The monomer–dimer gas on a three-dimensional net with coordination 2 and 5

The infinite net has sites A, B and C in each cell (r₁,r₂,r₃). The bonds are A–A(1,0,0), A–B(0,−1,0), A–C, A–C(0,0,−1), B–C, C–C(1,0,0) and their translates, where a bare letter means cell 0. Dimers cover bonds, no two sharing a site, with activity z = 1/2. Bound the pressure p = lim (ln Z)/N per site.

Bounds are rounded outwards (lower ones down, upper ones up). Gaps and percentages come from the printed numbers.

By Heilmann–Lieb the matching polynomial's roots are real, with squares x ≤ 4(5 − 1) = 16. So p is the mean of g(x) = ½ ln(1 + (1/2)x), whose derivatives alternate in sign. By Godsil, ⟨xᵏ⟩ counts closed walks of length 2k on the tree of self-avoiding paths.

From A or C, the paths of 1, 2, … steps number 5, 17, 56, 180, 584, and the closed walks of 2, 4, … steps 5, 5² + 4×4 + 1 = 42, 5³ + 2×5×17 + 4×4² + 1² + 56 = 416, then 4472 and 50472.
From B, the paths of 1, 2, … steps number 2, 8, 32, 104, 328, and the closed walks of 2, 4, … steps 2, 2² + 2×4 = 12, 2³ + 2×2×8 + 2×4² + 32 = 104, then 1048 and 11408.
With two rings of 4 bonds per cell, the mean first departs from that on the tree of all non-reversing paths at k = 4: 3336 − 8×2/3 = 9992/3.

For k = 0, 1, …, the moments mₖ = ⟨xᵏ⟩ begin 1, 4, 32, 312, 9992/3, 112352/3, 435524, 15557848/3. The means of (16 − x)xᵏ begin 12, 32, 200, 4984/3, 15840, 491060/3.

A Gauss, Radau or Lobatto rule replaces the spectrum by a few weighted nodes with the same moments up to order K, fixing none, one or both ends of x's range as nodes. The others are the roots of a polynomial that is orthogonal under the weight which vanishes at those ends. The rule integrates a Hermite interpolant of g, whose remainder has one sign, so rules with a node at 0 give lower bounds and the others upper bounds.
K = 1: Lobatto gives (3/4) g(0) + (1/4) g(16), so p ≥ 0.274.
   Gauss gives g(4), so p ≤ 0.550.
K = 2: Radau gives (1/2) g(0) + (1/2) g(8), so p ≥ 0.402.
   Radau gives (9/10) g(8/3) + (1/10) g(16) ≈ 0.3813 + 0.1099, so p ≤ 0.492.
K = 3: Lobatto gives (43/100) g(0) + (512/975) g(25/4) + (7/156) g(16) ≈ 0 + 0.372 + 0.049, so p ≥ 0.421.
   Gauss, from the roots of 2x² − 23x + 28, gives 0.7004 g((23 − √305)/4) + 0.29959 g((23 + √305)/4) ≈ 0.18417 + 0.26984, so p ≤ 0.455.
K = 4: Radau, from the roots of 21x² − 313x + 866, gives (143/433) g(0) + 0.4659 g(3.671) + 0.20381 g(11.234) ≈ 0 + 0.2428 + 0.1926, so p ≥ 0.435.
   Radau, from the roots of 129x² − 1269x + 1234, gives 0.6395 g(1.094) + 0.3400 g(8.743) + (143/6977) g(16) ≈ 0.1395 + 0.2858 + 0.0225, so p ≤ 0.448.
K = 5: Lobatto, from the roots of 1851x² − 24555x + 57371, gives 0.2973 g(0) + 0.4507 g(3.027) + 0.2424 g(10.24) + 0.009594 g(16) ≈ 0 + 0.2077 + 0.2196 + 0.0105, so p ≥ 0.4378.
   Gauss, from the roots of 429x³ − 7911x² + 35135x − 21236, gives 0.5314 g(0.7151) + 0.32157 g(5.8093) + 0.1470 g(11.92) ≈ 0.08122 + 0.21902 + 0.14260, so p ≤ 0.4429.
K = 6: Radau, from the roots of 31854x³ − 693681x² + 4192845x − 5959406, gives 0.2429 g(0) + 0.4029 g(2.053) + 0.2418 g(7.388) + 0.1124 g(12.34) ≈ 0 + 0.1423 + 0.1869 + 0.1107, so p ≥ 0.4399.
   Radau, from the roots of 409338x³ − 6895587x² + 27102615x − 14017762, gives 0.4944 g(0.6078) + 0.32163 g(5.0244) + 0.17956 g(11.213) + 0.004373 g(16) ≈ 0.06560 + 0.20202 + 0.16951 + 0.00480, so p ≤ 0.4420.

Gaps are relative to the last row's midpoint, p ≈ 0.441, and some odd K are skipped.
K | p ≥ | p ≤ | gap/p
6 | 0.4399 | 0.4420 | 0.48%
7 | 0.44030 | 0.44116 | 0.20%
8 | 0.44065 | 0.44102 | 0.084%
10 | 0.440780 | 0.440848 | 0.015%
12 | 0.440804 | 0.440817 | 0.0029%
14 | 0.4408086 | 0.4408112 | 0.00059%
These rules and 14 exact moments took 2 s. The Mayer series begins 1 − 2 + 13/2 − 1249/48 ≈ −20.52, with growing terms. Over a range of z, K = 8 gives:
z | p ≥ | p ≤
1/8 | 0.177536 | 0.177538
1/4 | 0.289111 | 0.289138
1/2 | 0.44065 | 0.44102
1 | 0.6307 | 0.6334
2 | 0.853 | 0.865
5 | 1.183 | 1.224

The covered share of the sites is ρ = ⟨zx/(1 + zx)⟩. Its derivatives in x alternate too, and the rules without the top node are Padé approximants. These are the first few.
ρ ≤ 4z/(1 + 4z) ≤ 0.6667
ρ ≥ 4z/(1 + 8z) = 0.4000
ρ ≤ (8z + 28z²)/(2 + 23z + 28z²) ≤ 0.5366
ρ ≥ (84z + 580z²)/(21 + 313z + 866z²) ≥ 0.4746
ρ ≤ (1716z + 17916z² + 21236z³)/(429 + 7911z + 35135z² + 21236z³) ≤ 0.5051
K = 14 gives 0.495837 ≤ ρ ≤ 0.495865. The Bethe approximation, which ignores rings, gives p ≈ 0.44069, and that lies 0.027% of p below the lower bound.